Zero-energy scattering off a soft barrier

(a) In three dimensions H = −∇² + V (ħ²/2m = 1), with V = 6 + 12r² for r < 1 and V = 0 beyond. The regular zero-energy solution with ℓ = 0 has the radial part 1 − a/r outside. Enclose a.
(b) The regular zero-energy solution with ℓ = 1 has the radial part r(1 − a/r³) outside. The rest is as in (a).
(c) The regular zero-energy solution with ℓ = 2 has the radial part r²(1 − a/r⁵) outside. The rest is as in (a).

Bounds are rounded outwards (lower ones down, upper ones up). Gaps and percentages come from the rounded numbers as printed.

(a) Write that part as f. Then f + Kf = 1, where K takes each rⁿ in Vf to (n + 3 − rⁿ⁺²)/((n + 2)(n + 3)). K is positive for the product (f, g) = ∫Vfg r²dr, and a = (1, (1 + K)⁻¹1). The Born terms are mₖ = (1, Kᵏ1).

m₀ = (1, 1) = 2 + 12/5 = 22/5. As K ≥ 0, a ≤ 22/5 = 4.4.

K1 = 6 − r² − 3r⁴/5, so m₁ = (1, K1) = 12 + 66/5 − 78/35 − 4/5 = 776/35. Schwinger's a ≥ 2(1, g) − (g, (1 + K)g) with constant g gives a ≥ m₀²/(m₀ + m₁) = (22/5)²/(186/7) = 1694/2325 > 0.7286.

m₂ = (K1, K1) = 72 + 72 − 906/35 − 112/15 + 414/275 + 108/325 = 1688968/15015. The same step on m₀ − a = (1, K(1 + K)⁻¹1) gives a ≤ m₀ − m₁²/(m₁ + m₂) = 22/5 − (776/35)²/(2021872/15015) < 0.7495.

So 0.7286 ≤ a ≤ 0.7495, a gap of 2.8% of a itself. Numerically (uncertified) a ≈ 0.74377. On the same scale the lower bound misses it by 2.0%, and the upper bounds 4.4000 and 0.7495 by 492% and 0.77%. The partial sums of the Born series Σ(−1)ᵏmₖ are 4.40, −17.8 and 94.7, and it diverges, since its terms have begun to grow.

(b) Write that part as rf. Then f + Kf = 1, where K takes each rⁿ in Vf to ((n + 5)/3 − rⁿ⁺²)/((n + 2)(n + 5)). K is positive for the product (f, g) = (1/3)∫Vfg r⁴dr, and a = (1, (1 + K)⁻¹1).

m₀ = (1, 1) = 2/5 + 4/7 = 34/35. As K ≥ 0, a ≤ 34/35 < 0.9715.

K1 = 2 − 3r²/5 − 3r⁴/7, so m₁ = (1, K1) = 4/5 + 34/35 − 38/105 − 12/77 = 1448/1155. Schwinger's a ≥ 2(1, g) − (g, (1 + K)g) with constant g gives a ≥ m₀²/(m₀ + m₁) = (34/35)²/(514/231) = 19074/44975 > 0.4241.

m₂ = (K1, K1) = 8/5 + 8/5 − 718/525 − 768/1925 + 594/3185 + 12/245 = 877048/525525. The same step on m₀ − a = (1, K(1 + K)⁻¹1) gives a ≤ m₀ − m₁²/(m₁ + m₂) = 34/35 − (1448/1155)²/(1535888/525525) < 0.4337.

So 0.4241 ≤ a ≤ 0.4337, a gap of 2.2% of a itself. Numerically (uncertified) a ≈ 0.43196. On the same scale the lower bound misses it by 1.8%, and the upper bounds 0.9715 and 0.4337 by 125% and 0.40%. The partial sums of the Born series Σ(−1)ᵏmₖ are 0.971, −0.282 and 1.39, and it diverges, since its terms have begun to grow.

(c) Write that part as r²f. Then f + Kf = 1, where K takes each rⁿ in Vf to ((n + 7)/5 − rⁿ⁺²)/((n + 2)(n + 7)). K is positive for the product (f, g) = (1/5)∫Vfg r⁶dr, and a = (1, (1 + K)⁻¹1).

m₀ = (1, 1) = 6/35 + 4/15 = 46/105. As K ≥ 0, a ≤ 46/105 < 0.4381.

K1 = 6/5 − 3r²/7 − r⁴/3, so m₁ = (1, K1) = 36/175 + 46/175 − 10/77 − 4/65 = 6936/25025. Schwinger's a ≥ 2(1, g) − (g, (1 + K)g) with constant g gives a ≥ m₀²/(m₀ + m₁) = (46/105)²/(53698/75075) > 0.2683.

m₂ = (K1, K1) = 216/875 + 216/875 − 786/2695 − 1392/15925 + 86/1575 + 4/255 = 3540568/19144125. The same step on m₀ − a = (1, K(1 + K)⁻¹1) gives a ≤ m₀ − m₁²/(m₁ + m₂) = 46/105 − (6936/25025)²/(8846608/19144125) < 0.2719.

So 0.2683 ≤ a ≤ 0.2719, a gap of 1.3% of a itself. Numerically (uncertified) a ≈ 0.27141. On the same scale the lower bound misses it by 1.1%, and the upper bounds 0.4381 and 0.2719 by 61% and 0.18%. The partial sums of the Born series Σ(−1)ᵏmₖ are 0.438, 0.161 and 0.346.